Where are the electrons of Pt⁸⁺?

The platinum ion Pt⁸⁺ has 70 electrons and a fixed nucleus, with H = Σᵢ(−½∇ᵢ² − 78/rᵢ) + W (continuum, nonrelativistic, atomic units), where W sums 1/rᵢⱼ over 2415 pairs. Let n count the electrons within R of the nucleus. Bound ⟨n⟩ in an exact ground state, of energy E, for R = 0.026, 0.09, 0.25, 0.81 and 1.6 bohr.

Bounds are rounded outwards (lower ones down, upper ones up). The gap and percentages come from the printed numbers.

The Hartree–Fock determinant [Xe] 4f¹⁴ 5d² ³F gives E ≤ −17314. So for any number t, a lower bound L on H + tn gives, in the ground state, t⟨n⟩ ≥ L − E ≥ L + 17314. Smearing the 70 electrons to Gaussians of width s lowers their repulsion, and their difference from a screening charge (charges q shaped like exp(−r²/a²)) has a positive Coulomb energy. Dropping that square gives Onsager's inequality W ≥ Σᵢu(rᵢ) − D, with u(r) = maxₛ[Σq erf(r/√(a² + s²))/r − 1/(√(2π)s)] and D = ΣΣqq′/√(π(a² + a′²)). That leaves independent electrons, whose lowest levels we add up. At t = 0, (q, a) = (3.7, 0.027), (14.7, 0.1), (31.1, 0.31), (20.2, 0.74) gives D ≤ 6568.67 (the unrounded sum of self-energies near 202, 862, 1245, 220 and cross terms near 593, 417, 114, 1584, 449, 884). At a few radii, with one term for each Gaussian and the smeared electron's self-energy last, adding the terms as rounded:

r | best s | u(r) | screened charge 78 − ru
0.01 | 0.014 | 132 + 164 + 113 + 31 − 28 = 412 | 73.9
0.03 | 0.018 | 100 + 159 + 113 + 31 − 22 = 381 | 66.6
0.1 | 0.038 | 36.9 + 119.6 + 108.6 + 30.6 − 10.5 = 285.2 | 49.5
0.3 | 0.091 | 12.3 + 48.9 + 84.1 + 29.0 − 4.4 = 169.9 | 27.0
1 | 0.32 | 3.70 + 14.70 + 31.05 + 18.60 − 1.25 = 66.80 | 11.2
3 | 1.2 | 1.23 + 4.90 + 10.36 + 6.72 − 0.33 = 22.88 | 9.4

Lower bounds on the filled levels of −½∇² − 78/r + u are 1s² −2645.08, 2s² −448.35, 2p⁶ −432.56, 3s² −109.73, 3p⁶ −101.97, 3d¹⁰ −87.09, 4s² −27.65, 4p⁶ −24.24, 4d¹⁰ −17.87, 4f¹⁴ −9.28, 5s² −8.25, 5p⁶ −7.07, 5d² −5.08, so E ≥ −11062.84 − 6568.67 ≥ −17632. That gap, 318 or 1.8% of the upper bound's size, gets divided by t, so t can't be small, while a large t distorts the atom.

The term tn is a barrier of radius R for t > 0, which bounds the count from below, and a well for t < 0, which bounds it from above. The screening is refitted each time. The table has the best t tried from a round series, and, if that gives information, a smaller and a larger one.

R | t | L | count
0.026 | 700 | −16297 | ≥ 1.4
0.026 | 1500 | −14966 | ≥ 1.5
0.026 | 3000 | −13180 | ≥ 1.3
0.026 | −500 | −18687 | ≤ 2.8
0.026 | −1000 | −19841 | ≤ 2.6
0.026 | −2000 | −22549 | ≤ 2.7
0.09 | 150 | −16208 | ≥ 7.3
0.09 | 300 | −14962 | ≥ 7.8
0.09 | 700 | −12792 | ≥ 6.4
0.09 | −100 | −18684 | ≤ 13.7
0.09 | −200 | −19834 | ≤ 12.6
0.09 | −500 | −24000 | ≤ 13.4
0.25 | 50 | −16281 | ≥ 20.6
0.25 | 100 | −15089 | ≥ 22.2
0.25 | 200 | −13459 | ≥ 19.2
0.25 | −30 | −18516 | ≤ 40.1
0.25 | −70 | −19825 | ≤ 35.9
0.25 | −150 | −22933 | ≤ 37.5
0.81 | 15 | −16776 | ≥ 35.8
0.81 | 30 | −16054 | ≥ 42.0
0.81 | 70 | −14642 | ≥ 38.1
0.81 | −700 | −66351 | ≤ 70.1 (no information)
1.6 | 15 | −16681 | ≥ 42.2
1.6 | 30 | −15899 | ≥ 47.1
1.6 | 70 | −14292 | ≥ 43.1
1.6 | −700 | −66625 | ≤ 70.5 (no information)

For the barrier of height 300 and radius 0.09, (q, a) = (3.2, 0.027), (14.6, 0.12), (33.6, 0.33), (18.3, 0.83) gives D ≤ 5973.01 and, per electron, the lower bounds 1s² −2391.72, 2s² −313.99, 2p⁶ −262.61, 3s² −87.44, 3d¹⁰ −79.71, 3p⁶ −77.46, 4s² −23.42, 4p⁶ −20.11, 4d¹⁰ −16.67, 4f¹⁴ −11.89, 5s² −7.52, 5p⁶ −6.42, 5d² −5.01, so H + tn ≥ −8988.06 − 5973.01 ≥ −14962. Hence ⟨n⟩ ≥ (−14962 + 17314)/300 ≥ 7.8. Keeping the screening of t = 0 would give only 7.6.

For the well of depth 200 and radius 0.09, (q, a) = (3.3, 0.025), (15.7, 0.086), (28.6, 0.29), (22, 0.7) gives D ≤ 7018.54 and, per electron, the lower bounds 1s² −2813.07, 2p⁶ −575.17, 2s² −569.30, 3s² −118.81, 3p⁶ −110.00, 3d¹⁰ −107.92, 4s² −29.42, 4p⁶ −25.85, 4d¹⁰ −22.07, 5s² −8.62, 4f¹⁴ −8.21, 5p⁶ −7.39, 5d² −5.74, so H + tn ≥ −12815.22 − 7018.54 ≥ −19834. Hence ⟨n⟩ ≤ (−19834 + 17314)/(−200) ≤ 12.6. Keeping the screening of t = 0 would give only 12.8.

Taking the best rows, and that the count lies between 0 and 70:

R | subshells with ⟨r⟩ < R | determinant's count | certified count | enclosed charge 78 − ⟨n⟩
0.026 | 1s | 2.0 | 1.5 to 2.6 | 75.4 to 76.5
0.09 | 1s 2s 2p | 10.0 | 7.8 to 12.6 | 65.4 to 70.2
0.25 | 1s 2s 2p 3s 3p 3d | 28.0 | 22.2 to 35.9 | 42.1 to 55.8
0.81 | 1s 2s 2p 3s 3p 3d 4s 4p 4d 4f | 59.9 | 42.0 to 70.0 | 8.0 to 36.0
1.6 | 1s 2s 2p 3s 3p 3d 4s 4p 4d 4f 5s 5p 5d | 69.0 | 47.1 to 70.0 | 8.0 to 30.9

The intervals span 55%, 48%, 49%, 47% and 33% of the determinant's counts. On average at most 22.9 electrons lie beyond 1.6 bohr.